Density-matrix conditions for 4-pyrone in the Pariser–Parr–Pople model

The molecule is C₅H₄O₂, with the SMILES O=C1C=COC=C1. Its seven heavy atoms, numbered in that order, have one π orbital each, and the seven bonds are 1–2–…–7 and 2–7. The Hamiltonian is H = −t Σ hᵢⱼ + Σ εᵢnᵢ + U Σ nᵢ↑nᵢ↓ + Σ Vᵢⱼ(nᵢ − zᵢ)(nⱼ − zⱼ), where hᵢⱼ = Σσ (c†ᵢσ cⱼσ + h.c.) hops along a bond. Here t = 2.4 eV and U = 11.13 eV. The site energy εᵢ is −4 eV on oxygen 1, −12 eV on oxygen 5, and 0 elsewhere. The core charge zᵢ is 2 on atom 5, and 1 elsewhere. The geometry is idealized as flat, with bonds of 1.4 Å, regular rings and radial bonds from the rings. The last sum has each pair of atoms once. At r Å apart, Vᵢⱼ is the Mataga–Nishimoto form U/(1 + Ur/14.4) rounded to 0.01 eV, which at the shortest distances gives 5.35 eV at 1.40 Å, 3.87 eV at 2.425 Å and 3.52 eV at 2.80 Å.

We bound E₀, the lowest energy of this finite lattice model with eight π electrons and any spin, by minimizing ⟨H⟩ under conditions that every two-electron density matrix obeys. The dual solutions are verified in interval arithmetic.

Bounds are rounded outwards (lower ones down, upper ones up). Gaps, gains and their percentages come from the printed numbers.

The Hückel levels are −12.926, −5.706, −2.857, −2.400, 0.977, 2.400 and 4.513 eV, so eight free electrons close a shell below a gap of 3.377 eV. The best determinant found gives E₀ ≤ −27.479 eV and a Lanczos vector of spin 0 over 1225 determinants gives E₀ ≤ −28.988 eV, a correlation energy of 1.509 eV.

Averaged over spin rotations and the symmetry (3↔7, 4↔6), the one- and two-electron density matrices have 365 distinct entries, which fix ⟨H⟩ and are tied by ⟨Σnᵢ⟩ = 8 and ⟨c†c(Σnᵢ − 8)⟩ = 0. Condition D asks for ⟨A†A⟩ ≥ 0 for every combination A of products cc, which gives blocks of 28 singlet and 21 triplet pairs. Alone, it lets all 28 electron pairs take the ground state of two electrons with the one-body terms divided by 7, after the products of charges are expanded. That energy is at least −7.0177 eV for a singlet and −7.0157 eV for a triplet, so E₀ ≥ 111.93 + 28×(−7.0177) = −84.5656 eV. This puts 4.20 electrons in one orbital.

Q does the same for c†c†, and G for c†c less a constant, with 49 charge and 49 spin operators. T1 and T2 ask for ⟨A†A + AA†⟩ ≥ 0 with A made of ccc or of c†cc, in which three-electron terms cancel; T2 has 343 spin-½ and 147 spin-3/2 operators. Symmetry splits the blocks further.

conditions | largest block | seconds | E₀ ≥ | gap/correlation energy
DQ | 18 | 0.3 | −30.465 | 98%
DG | 29 | 0.6 | −29.498 | 34%
DQG | 29 | 0.7 | −29.171 | 12%
DQG + T1 | 60 | 1.7 | −29.034 | 3.0%
DQG + T2 terms within a bond | 29 | 0.7 | −29.171 | 12%
DQG + T2 terms on any two atoms | 77 | 1.3 | −29.104 | 7.7%
DQG + T1 + T2 | 185 | 12 | −29.008 | 1.3%

The optima found violate the missing conditions by these lowest eigenvalues, for A with a unit vector of coefficients over distinct products of spin orbitals.

optimum | Q (singlet, triplet) | G (charge, spin) | T1 (spin ½, 3/2) | T2 (spin ½, 3/2)
D | −3.0, −3.0 | −12, −13 | −3.0, −3.0 | −13, −13
DQ | imposed | −0.56, −0.12 | −0.20, −0.14 | −0.57, −0.23
DG | −0.066, −0.017 | imposed | −0.065, −0.020 | −0.081, −0.034
DQG | imposed | imposed | −0.016, −0.0075 | −0.021, −0.012
DQG + T1 | imposed | imposed | imposed | −0.0028, −0.0016

A most violated T2 operator at the DQG optimum has 0.05%, 49.38% and 50.57% of its weight on one, two and three atoms. Of the 0.163 eV that T1 and T2 gain together, T1 alone brings 84% and T2 within bonds 0%. Taking one block out of DQG lowers its unrounded bound (in eV) by 1.074 for G's charge block, 0.248 for Q's singlets, 0.247 for G's spin block, 0.072 for D's singlets and 0.020 for Q's triplets, and by under 0.001 for D's triplets. Some of the uncertified optimal moments compare with the symmetry-averaged trial state's as follows.

moment | DQ | DQG | all five | trial state
⟨n₁⟩ | 1.344 | 1.415 | 1.414 | 1.416
⟨n₂⟩ | 0.905 | 0.839 | 0.823 | 0.821
⟨n₃⟩ | 1.002 | 1.008 | 1.012 | 1.012
⟨n₄⟩ | 1.015 | 0.985 | 0.984 | 0.983
⟨n₅⟩ | 1.717 | 1.758 | 1.770 | 1.773
⟨n₁↑n₁↓⟩ | 0.356 | 0.435 | 0.439 | 0.441
⟨n₂↑n₂↓⟩ | 0.092 | 0.110 | 0.116 | 0.116
⟨n₃↑n₃↓⟩ | 0.123 | 0.155 | 0.165 | 0.166
⟨n₄↑n₄↓⟩ | 0.129 | 0.145 | 0.147 | 0.147
⟨n₅↑n₅↓⟩ | 0.720 | 0.764 | 0.777 | 0.780
⟨h₁₂⟩ | 1.187 | 1.393 | 1.427 | 1.434
⟨h₂₃⟩ | 0.891 | 0.821 | 0.802 | 0.797
⟨h₃₄⟩ | 1.353 | 1.498 | 1.531 | 1.538
⟨h₄₅⟩ | 0.723 | 0.724 | 0.702 | 0.699
⟨S₁·S₂⟩ | −0.300 | −0.290 | −0.293 | −0.294
⟨S₂·S₃⟩ | −0.241 | −0.117 | −0.096 | −0.093
⟨S₃·S₄⟩ | −0.438 | −0.405 | −0.412 | −0.414
⟨S₄·S₅⟩ | −0.071 | −0.057 | −0.051 | −0.049
natural occupation 3 | 1.808 | 1.884 | 1.888 | 1.889
natural occupation 4 | 1.802 | 1.871 | 1.884 | 1.889
natural occupation 5 | 0.208 | 0.128 | 0.118 | 0.114
natural occupation 6 | 0.198 | 0.122 | 0.117 | 0.113

As the electron number N varies, the first three rungs give these lower bounds.

N | best determinant | trial spin | E₀ ≤ | DQ | DG | DQG | last gap/correlation energy
6 | −25.965 | 0 | −26.966 | −28.885 | −27.579 | −27.366 | 40%
7 | −29.727 | 1/2 | −30.898 | −32.958 | −31.526 | −31.280 | 33%
8 | −27.479 | 0 | −28.988 | −30.465 | −29.498 | −29.171 | 12%
9 | −19.207 | 1/2 | −20.142 | −21.605 | −20.969 | −20.392 | 27%
10 | −5.158 | 0 | −5.740 | −6.874 | −6.941 | −6.018 | 48%